Necessary and sufficient conditions for the well r e^(−r) + 4e^(−4r) to bind

In the continuum in three dimensions, H = −∇² − g v(r) (ħ = 1, mass ½), with v(r) = r e^(−r) + 4e^(−4r). For angular momenta ℓ = 0, 1, 2, 4, 5, 7 and 10, bound the coupling at which the first bound state appears.

Bounds and their coefficients are rounded outwards (lower bounds down, sufficient couplings up). The table of lower bounds and the errors come from the printed numbers.

With t = ln r and λ = ℓ + ½, a sector binds exactly when some w(t), which stands for √r times the radial function, has ∫(w′² + λ²w²) dt < g∫q w² dt, where q = r²v. Hölder's inequality and the sharp Sobolev inequality on the line then require g^p I(p) ≥ C(2λ)^(2p−1), with I(p) = ∫q^p dt and C = p^p Γ(p)²/((p − 1)^(p−1) Γ(2p)) (Glaser–Martin–Grosse–Thirring). p = 1 is Bargmann's condition.

I(1) = ∫ [r²e^(−r) + 4r e^(−4r)] dr = 2 + 1/4 = 9/4 = 2.25, so g ≥ 8λ/9
I(5/4) = ∫ r^(3/2) (r e^(−r) + 4e^(−4r))^(5/4) dr ≈ 2.09635, so g ≥ 1.4262λ^(6/5)
I(3/2) = ∫ r²(r e^(−r) + 4e^(−4r))^(3/2) dr ≈ 2.01194, so g ≥ 1.6024λ^(4/3)
I(2) = ∫ [r⁵e^(−2r) + 8r⁴e^(−5r) + 16r³e^(−8r)] dr = 15/8 + 192/3125 + 3/128 = 783951/400000 ≈ 1.95988, so g ≥ 1.6496λ^(3/2)
I(3) = ∫ [r⁸e^(−3r) + 12r⁷e^(−6r) + 48r⁶e^(−9r) + 64r⁵e^(−12r)] dr = 4480/2187 + 35/972 + 1280/177147 + 5/1944 = 2967955/1417176 ≈ 2.09427, so g ≥ 1.5092λ^(5/3)
I(4) = ∫ [r¹¹e^(−4r) + 16r¹⁰e^(−7r) + 96r⁹e^(−10r) + 256r⁸e^(−13r) + 256r⁷e^(−16r)] dr ≈ 2.41335, so g ≥ 1.3766λ^(7/4)
I(6) = ∫ [r¹⁷e^(−6r) + 24r¹⁶e^(−9r) + 240r¹⁵e^(−12r) + 1280r¹⁴e^(−15r) + 3840r¹³e^(−18r) + 6144r¹²e^(−21r) + 4096r¹¹e^(−24r)] dr ≈ 3.53439, so g ≥ 1.2088λ^(11/6)
p → ∞ is Hardy's bound. q peaks at r ≈ 3.00, where dq/dr = −r²(r − 3)e^(−r) − 8r(2r − 1)e^(−4r) vanishes, and q ≤ 1.3445 gives g ≥ 0.74377λ².

The resulting lower bounds on g are:
ℓ | p = 1 | 5/4 | 3/2 | 2 | 3 | 4 | 6 | ∞
0 | 0.444 | 0.620 | 0.6359 | 0.583 | 0.475 | 0.409 | 0.339 | 0.185
1 | 1.33 | 2.32 | 2.75 | 3.030 | 2.96 | 2.79 | 2.54 | 1.67
2 | 2.22 | 4.28 | 5.43 | 6.52 | 6.949 | 6.84 | 6.48 | 4.64
4 | 4.00 | 8.67 | 11.9 | 15.7 | 18.51 | 19.139 | 19.05 | 15.0
5 | 4.88 | 11.0 | 15.5 | 21.2 | 25.8 | 27.19 | 27.522 | 22.4
7 | 6.66 | 16.0 | 23.5 | 33.8 | 43.3 | 46.7 | 48.59 | 41.8
10 | 9.33 | 23.9 | 36.8 | 56.1 | 75.9 | 84.3 | 90.0 | 82.0

As v never rises, the s wave also needs √g ∫√v dr ≥ π/2 (Calogero–Cohn), and ∫√v dr ≈ 3.07668 gives g ≥ 0.260. Martin's s-wave condition is g² ∫v dr ∫r²v dr ≥ 1. Here ∫v dr = 1 + 1 = 2 and ∫r²v dr = 6 + 1/8 = 49/8 = 6.125, so g ≥ 0.285.

Any trial w gives a sufficient coupling, the left side's integral over the right's. Calogero's has a kink at r = R, and the Sobolev optimizers are smooth.
ℓ = 0: √min(r/R, R/r) with R = 2.7 gives 1/1.3530, or 0.740. √sech(ln(r/2.5)) gives (3π/8)/1.81836, or 0.6479.
ℓ = 1: min(r/R, R/r)^(3/2) with R = 2.9 gives 3/0.73032, or 4.11. sech(3 ln(r/2.7)/2) gives 4/1.29661, or 3.085.
ℓ = 2: min(r/R, R/r)^(5/2) with R = 2.9 gives 5/0.48914, or 10.23. sech²(5 ln(r/2.8)/4) gives 8/1.14558, or 6.9834.
ℓ = 4: min(r/R, R/r)^(9/2) with R = 3 gives 9/0.28877, or 31.2. sech³(3 ln(r/2.9)/2) gives (576/35)/0.853803, or 19.276.
ℓ = 5: min(r/R, R/r)^(11/2) with R = 3 gives 11/0.23880, or 46.1. sech⁵(11 ln(r/2.9)/10) gives (512/21)/0.882670, or 27.622.
ℓ = 7: min(r/R, R/r)^(15/2) with R = 3 gives 15/0.17697, or 84.8. sech⁵(3 ln(r/2.9)/2) gives (2560/77)/0.680691, or 48.85.
ℓ = 10: min(r/R, R/r)^(21/2) with R = 3 gives 21/0.12719, or 165.2. sech⁸(21 ln(r/2.9)/16) gives (688128/12155)/0.617474, or 91.685.

A validated node count gives the true thresholds, and relative errors are measured from the middle of its interval. The table has them for the better upper bound and for the best finite p above. Its last columns share out the latter's loss, unless that is negligible, between the two inequalities, in the true state (uncertified).
ℓ | between | upper bound's error | p | its error | Hölder's share | Sobolev's
0 | 0.64539 and 0.64540 | 0.39% | 3/2 | 1.5% | 81% | 19%
1 | 3.0719 and 3.0720 | 0.42% | 2 | 1.4% | 78% | 22%
2 | 6.97634 and 6.97635 | 0.10% | 3 | 0.39% | 80% | 20%
4 | 19.2268 and 19.2269 | 0.26% | 4 | 0.46% | 64% | 36%
5 | 27.5785 and 27.5786 | 0.16% | 6 | 0.21% | 60% | 40%
7 | 48.740 and 48.741 | 0.22% | 6 | 0.31% | 58% | 42%
10 | 91.6360 and 91.6361 | 0.053% | 6 | 1.8% | 54% | 46%